Young-diagram inequalities for the SU(3) bond-alternating diamond chain

For each n ∈ ℤ, the sites aₙ, bₙ and cₙ have three states (colours), P swaps two sites, and

H = Σₙ [2 [P(aₙ, bₙ) + P(aₙ, cₙ)] + 4 [P(bₙ, aₙ₊₁) + P(cₙ, aₙ₊₁)] + 3 P(bₙ, cₙ)].

Bound the ground-state energy per cell, e, in exact rationals.

Bounds and percentage ranges are rounded outwards (lower ends down, upper ends up), but values after ≈ are rounded to the nearest. The gap and percentages come from the printed bounds.

Averaged over n, let x = ⟨P(aₙ, bₙ) + P(aₙ, cₙ)⟩/2, y = ⟨P(bₙ, aₙ₊₁) + P(cₙ, aₙ₊₁)⟩/2 and z = ⟨P(bₙ, cₙ)⟩, so that e = 4x + 8y + 3z. A block here is two groups of sites, with one coupling inside each and one between them. The sum P(A) of all swaps in a group equals Σ(column − row) over the boxes of its Young diagram, which has at most three rows and is written by row lengths. The swaps across are P(A; B) = P(A ∪ B) − P(A) − P(B), and α⊗β → γ gives the diagrams of A, B and A ∪ B. A block's lowest level, averaged over its images under the lattice's symmetries, is a linear inequality on the means, and a linear program combines these.

Single bonds give x ≥ −1, y ≥ −1 and z ≥ −1, so e ≥ −4 − 8 − 3 = −15. Such blocks of three gain nothing in x, y and z alone.

Blocks of four sites:
- P(a₁, a₂; b₁, c₁) is least for [11]⊗[2] → [211], at −2 + 1 − 1 = −2, tied with [2]⊗[11] → [211] and [2]⊗[2] → [22], so x + y ≥ −1 (the last optimum had −2).
Then e = 4(x + y) + 4y + 3z ≥ −4 − 4 − 3 = −11. An optimal point is x = 0, y = −1, z = −1. Such blocks of five or six gain nothing in x, y and z alone.

All two-group blocks of up to six among seven consecutive sites (ordered a₁, b₁, c₁, a₂, …), with 11 unknowns, stay at −11.

From above, take products of antisymmetrized blocks. A swap is −1 inside one, and between blocks its mean is the chance of equal colours. Periods of 1, 2, 3 and 4 cells were searched.
- Single sites, repeated every cell: give colour 1 to a₁, colour 2 to b₁ and colour 3 to c₁. Then x = 0, y = 0 and z = 0, so e ≤ 0.
- Pairs, repeated every cell: antisymmetrize b₁c₁ in colours {1, 2}; give colour 3 to a₁. Then x = 0, y = 0 and z = −1, so e ≤ −3.
- Up to three sites, repeated every cell: antisymmetrize b₁c₁a₂ in a singlet. Then x = 1/3, y = −1 and z = −1, so e ≤ −29/3 ≈ −9.6667.

Numerically, weighted clusters of 9 sites certify e ≥ −9.875 (1 s for the best cluster tried), and a matrix-product state of bond dimension 32 certifies e ≤ −9.850 (2 s). The gap between the rational bounds −11 and −29/3 is 1.33, about 9.0% of the best upper bound's depth below the infinite-temperature energy of 5. By the numerical bounds, the rational lower bound's own error is 84 to 87% of that gap.

The matrix-product state has x = 0.22983, y = −0.97127 and z = −1.00000 (uncertified). Its excess over −11 is the sum of each inequality's slack times its multiplier:

inequality | slack | multiplier | product
x + y ≥ −1 | 0.25856 | 4 | 1.0342
y ≥ −1 | 0.02873 | 4 | 0.1149
z ≥ −1 | 0.00000 | 3 | 0.0000

These products, from the rounded means, add up to 1.1491.